Finite-size gap criteria for a 4-state chain with a matrix-product ground state

On an infinite chain with the states |0⟩, |1⟩, |2⟩, |3⟩, Ω has amplitudes ⋯A(s₁)A(s₂)⋯, where
A(0) = [[0,1], [3,0]]
A(1) = [[2,−3], [0,−2]]
A(2) = [[2,−2], [1,1]]
A(3) = [[1,0], [2,2]]
In H = Σhᵢ, each h projects 2 adjacent sites on the kernel of their density matrix in Ω. Bound the bulk gap Δ.

All bounds are rounded outwards (lower ones down, upper ones up). The percentage width comes from the printed bounds, as does the percentage after “at least”, which is rounded down.

The entries of A(s₁)A(s₂) give the 2-site states that occur in Ω:
(1,1): 3|00⟩ + |02⟩ + 2|03⟩ − 9|10⟩ + 4|11⟩ + |12⟩ − 4|13⟩ − 6|20⟩ + 4|21⟩ + 2|22⟩ − 2|23⟩ + 2|31⟩ + 2|32⟩ + |33⟩
(1,2): −2|01⟩ + |02⟩ + 2|03⟩ + 2|10⟩ − 7|12⟩ − 6|13⟩ + 2|20⟩ − 2|21⟩ − 6|22⟩ − 4|23⟩ + |30⟩ − 3|31⟩ − 2|32⟩
(2,1): 6|01⟩ + 6|02⟩ + 3|03⟩ − 6|10⟩ − 2|12⟩ − 4|13⟩ + 3|20⟩ + 2|21⟩ + 3|22⟩ + 3|23⟩ + 6|30⟩ + 4|31⟩ + 6|32⟩ + 6|33⟩
(2,2): 3|00⟩ − 9|01⟩ − 6|02⟩ + 4|11⟩ − 2|12⟩ − 4|13⟩ + |20⟩ − 5|21⟩ − |22⟩ + 2|23⟩ + 2|30⟩ − 10|31⟩ − 2|32⟩ + 4|33⟩
They span 4 of 16 dimensions. Products of length 1 span all 2×2 matrices and 2 sites have exactly 4 zero-energy states. So on any longer stretch those differ only by their end indices, and Ω is the infinite chain's only one. The range of h is the orthogonal complement, spanned by these vectors:
|00⟩ − |22⟩ + |23⟩ + |32⟩ − |33⟩
|00⟩ + |02⟩ − |03⟩ + |11⟩ + |20⟩ − |30⟩
|00⟩ + |11⟩ − |12⟩ + |13⟩ − |21⟩ + |31⟩
|00⟩ − |01⟩ − |02⟩ + |03⟩ − |11⟩ + |20⟩ + |21⟩ + |31⟩
|01⟩ − |03⟩ + |11⟩ − |12⟩ + |21⟩ + |23⟩ − |31⟩ − |33⟩
|00⟩ − 2|03⟩ + |10⟩ − |13⟩ + |21⟩ + |32⟩
2|00⟩ + |01⟩ + |10⟩ + |22⟩ − |23⟩ − |32⟩ + |33⟩
|00⟩ + |02⟩ + |10⟩ + |13⟩ − |20⟩ + |21⟩ − |22⟩ − |31⟩ + |32⟩ + |33⟩
|00⟩ + |02⟩ − |12⟩ − |21⟩ + 2|22⟩ − |32⟩ − |33⟩
|03⟩ + |10⟩ + 2|11⟩ + |12⟩ − |21⟩ − |22⟩ + |31⟩ + |32⟩
|00⟩ + |01⟩ − 2|02⟩ + |03⟩ + |10⟩ − |23⟩ + 2|32⟩
|00⟩ − |10⟩ + |11⟩ + |12⟩ + |13⟩ + 2|20⟩ − |22⟩ − |23⟩ + |30⟩ − |33⟩

H² is H plus anticommutators, and only those of overlapping terms can be negative. Projectors obey {h₁,h₂} ≥ −c(h₁ + h₂), where c² is the largest eigenvalue x < 1 of h₁h₂. Its distinct blocks with such an x above 0:
On the 64 states connected to |000⟩ h₁ and h₂ have ranks 48 and 48; x = 0.725
So c ≤ 0.852: H² ≥ (1 − 2c)H has coefficient −0.704 and fails.

Finite-size criteria. Let εₘ be the least nonzero level of m consecutive terms. Here ε₄ ≥ 0.1454, so for weights wⱼ the translates of (Σwⱼhⱼ)² sum to at least ε₄(Σwⱼ)²H/4, by Cauchy–Schwarz. That sum counts the products of terms n apart with weight qₙ = Σwⱼwⱼ₊ₙ. Compared with q₁H², it lacks only products of commuting terms, which are ≥ 0, and h² = h bounds its excess.
Knabe's flat weights: w = (1, 1, 1, 1), q = (4, 3, 2, 1), so 3H² + H ≥ (4²/4)·0.1454H, which is empty unless ε₄ > 1/4.
Gosset and Mozgunov's j(m + 1 − j): w = (2, 3, 3, 2), q = (26, 21, 12, 4), so 21H² + 5H ≥ (10²/4)·0.1454H, which is empty unless ε₄ > 1/5.

The transfer map E(X) = ΣA(s)XA(s)ᵀ is [[9,−10,−10,14], [4,0,1,4], [4,1,0,4], [14,5,5,9]] on X₁₁,X₁₂,X₂₁,X₂₂. From (x + 5)(x + 1)(x − 3)(x − 21) = 0 its top eigenvalue is λ = 21, with left eigenvector L = [[4,−1], [−1,4]] and right R = [[25,13], [13,40]]. The next in modulus is −5, so the correlation length is 0.697.

One site has density matrix [[982,−641,115,783], [−641,1480,391,−612], [115,391,1048,846], [783,−612,846,1404]]/4914. A single mode Σₓe^(ikx)(Oₓ − ⟨O⟩)Ω is orthogonal to Ω, so Δ is at most its energy f/S, where f and S are the Fourier sums over all x of ⟨O₀†HOₓ⟩ and of the connected Cₓ = ⟨O₀†Oₓ⟩. Cₓ and S come from unrounded values. The 9 best distinct bounds from the |s⟩⟨t|, with k the best multiple of π/2 or π/3 for each O:
O | ⟨O⟩ | C₀, C₁, C₂ | f | k | S | Δ ≤
|0⟩⟨0| | 0.200 | 0.160, −0.0195, 0.00787 | 0.207 + 0.00956 cos k | π | 0.219 | 0.902
|1⟩⟨1| | 0.301 | 0.210, −0.0544, 0.0204 | 0.2125 − 0.006454 cos k | π | 0.3704 | 0.592
|1⟩⟨2| | 0.0796 | 0.207, 0.00802, 0.000478 | 0.228 + 0.0261 cos k | π | 0.192 | 1.06
|1⟩⟨3| | −34/273 | 0.270, 0.0386, 0.00471 | 0.3208 + 0.05155 cos k | 0 | 0.3581 | 1.04
|2⟩⟨0| | 0.0234 | 0.199, 0.00252, −0.00121 | 0.251 + 0.00667 cos k | π/2 | 0.202 | 1.25
|2⟩⟨1| | 0.0796 | 0.295, 0.00802, 0.000478 | 0.347 + 0.0178 cos k | 0 | 0.312 | 1.17
|2⟩⟨2| | 0.213 | 0.168, 0.00685, −0.00196 | 0.229 − 0.00574 cos k | 0 | 0.178 | 1.26
|3⟩⟨0| | 29/182 | 0.174, −0.00767, −0.000951 | 0.235 + 0.00441 cos k | π | 0.188 | 1.23
|3⟩⟨1| | −34/273 | 0.286, 0.0386, 0.00471 | 0.357 + 0.0260 cos k | 0 | 0.374 | 1.03
Optimizing a plane wave of one tensor B that replaces the A's on 1, 2, 3, 4 sites (12, 48, 192, 768 parameters, 3 s) gives Δ ≤ 0.1350, 0.13402, 0.13399, 0.13398 at k = π.

The lower bounds from each length follow, but no length makes a finite-size criterion positive. A semidefinite program also finds a γ for which H² − γH splits into positive m-term pieces and positive distant products, so Δ ≥ γ.
m | largest matrix | εₘ ≥ | unknowns in the program | γ | seconds
2 | 64 | 0.1486 | 78 | 0.0995 | 0.08
3 | 256 | 0.1520 | 1830 | 0.13338 | 4
4 | 1024 | 0.1454 | – | not run | 1

So 0.13338 ≤ Δ ≤ 0.13398, a width of 0.45% of the upper bound. The level ε₄ exceeds Δ by at least 8.5%.

Multiplying A(2) by t and rebuilding h gives these brackets, from γ on 3 terms and B on 3 sites:
t | correlation length | Δ
1/3 | 1.47 | 0.0527 to 0.0636
1/2 | 1.33 | 0.0684 to 0.0766
1 | 0.697 | 0.133 to 0.134
2 | 1.57 | 0.0299 to 0.0560
3 | 2.88 | 0 to 0.0139